Grand potential of free fermions on the simple cubic lattice with third neighbours at T = 1

The infinite simple cubic lattice with third neighbours has a site at each integer (r₁,r₂,r₃). Bonds join sites that differ by (1,0,0), (0,1,0), (0,0,1), (1,−1,−1), (1,−1,1), (1,1,−1) or (1,1,1). Spinless fermions hop with the one-particle matrix h, whose elements are −1 on every bond, with site energies 2 measured from the chemical potential. With Boltzmann's constant 1, bound W = 1 − T ln 2 − Ω, where Ω is the grand potential per site.

Bounds are rounded outwards (lower ones down, upper ones up), and the gaps between them come from the printed numbers.

Over h's eigenvalues ε, Ω = ⟨ε⟩/2 − T⟨ln 2cosh(ε/2T)⟩. So W is the mean of g(x) = ln cosh((1/2)√x) over the spectrum of x = h². As a sum of T ln(1 + x/ν²) over Matsubara frequencies ν, g has derivatives of alternating sign. The largest absolute row sum of h is 16, so x ≤ 256.

Summing the squares in a row of hᵏ gives the diagonal of h²ᵏ.
h²: 2² + 14×1² = 18; h⁴: 18² + 12×6² + 6×5² + 14×4² + 36×2² + 8×1² = 1282; h⁶: 92² + 6×87² + 8×72² + 12×36² + 24×33² + 6×30² + 24×15² + 6×13² + 60×12² + 32×6² + 48×3² + 8×1² = 159084.

For k = 0, 1, …, the moments mₖ = ⟨xᵏ⟩ begin 1, 18, 1282, 159084, 25146594, 4498587508, 866067218284. The means of (256 − x)xᵏ begin 238, 3326, 169108, 15578910, 1938940556, 285571183764.

A Gauss, Radau or Lobatto rule replaces the spectrum by a few weighted nodes with the same moments up to order K, fixing none, one or both ends of x's range as nodes. The others are the roots of a polynomial that is orthogonal under the weight which vanishes at those ends. The rule integrates a Hermite interpolant of g, whose remainder has one sign, so rules with a node at 0 give lower bounds and the others upper bounds.
K = 1: Lobatto gives (119/128) g(0) + (9/128) g(256), so W ≥ 0.513.
   Gauss gives g(18), so W ≤ 1.443.
K = 2: Radau gives (479/641) g(0) + (162/641) g(641/9), so W ≥ 0.891.
   Radau gives 0.9834 g(1663/119) + 0.01663 g(256) ≈ 1.180 + 0.122, so W ≤ 1.302.
K = 3: Lobatto gives 0.67416 g(0) + 0.31886 g(50.84) + 0.0069841 g(256) ≈ 0 + 0.916 + 0.051, so W ≥ 0.967.
   Gauss, from the roots of 479x² − 68004x + 609994, gives 0.9317 g(9.622) + 0.068265 g(132.35) ≈ 0.8402 + 0.3454, so W ≤ 1.186.
K = 4: Radau, from the roots of 43571x² − 8881893x + 247507659, gives 0.5797 g(0) + 0.3911 g(33.31) + 0.02916 g(170.5) ≈ 0 + 0.8587 + 0.1702, so W ≥ 1.028.
   Radau, from the roots of x² − 107.77x + 795.53, gives 0.8968 g(7.971) + 0.09961 g(99.80) + 0.003553 g(256) ≈ 0.696 + 0.429 + 0.026, so W ≤ 1.151.

Gaps are relative to the last row's midpoint, W ≈ 1.09, and some odd K are skipped.
K | W ≥ | W ≤ | gap/W
5 | 1.051 | 1.123 | 6.6%
6 | 1.068 | 1.111 | 3.9%
7 | 1.076 | 1.102 | 2.4%
8 | 1.081 | 1.098 | 1.6%
10 | 1.0866 | 1.0928 | 0.57%
12 | 1.0884 | 1.0909 | 0.23%
14 | 1.08914 | 1.09012 | 0.090%
These rules and 14 exact moments took 0.3 s. The high-temperature series begins 9/4 − 641/96 + 4419/80 − 23749561/35840 ≈ −611.8, with growing terms. At K = 8, knowing only x ≤ 512 gives W ≤ 1.101, and having no ceiling W ≤ 1.102, which multiply the gap by 1.2 and 1.2.

Now reverse the hopping's sign on the (1,1,1) bonds.
h²: 2² + 14×1² = 18; h⁴: 18² + 6×6² + 14×4² + 42×2² + 14×1² = 946; h⁶: 92² + 6×63² + 6×54² + 6×36² + 2×30² + 12×21² + 12×15² + 42×12² + 6×9² + 50×6² + 66×3² + 14×1² = 76284.
The moments become 1, 18, 946, 76284, 7617474, 852550708, …, first differing at m₂. With the same K for both models, it takes K = 6 to prove that this lowers Ω, by W ≥ 1.136 against the old bound, W ≤ 1.111.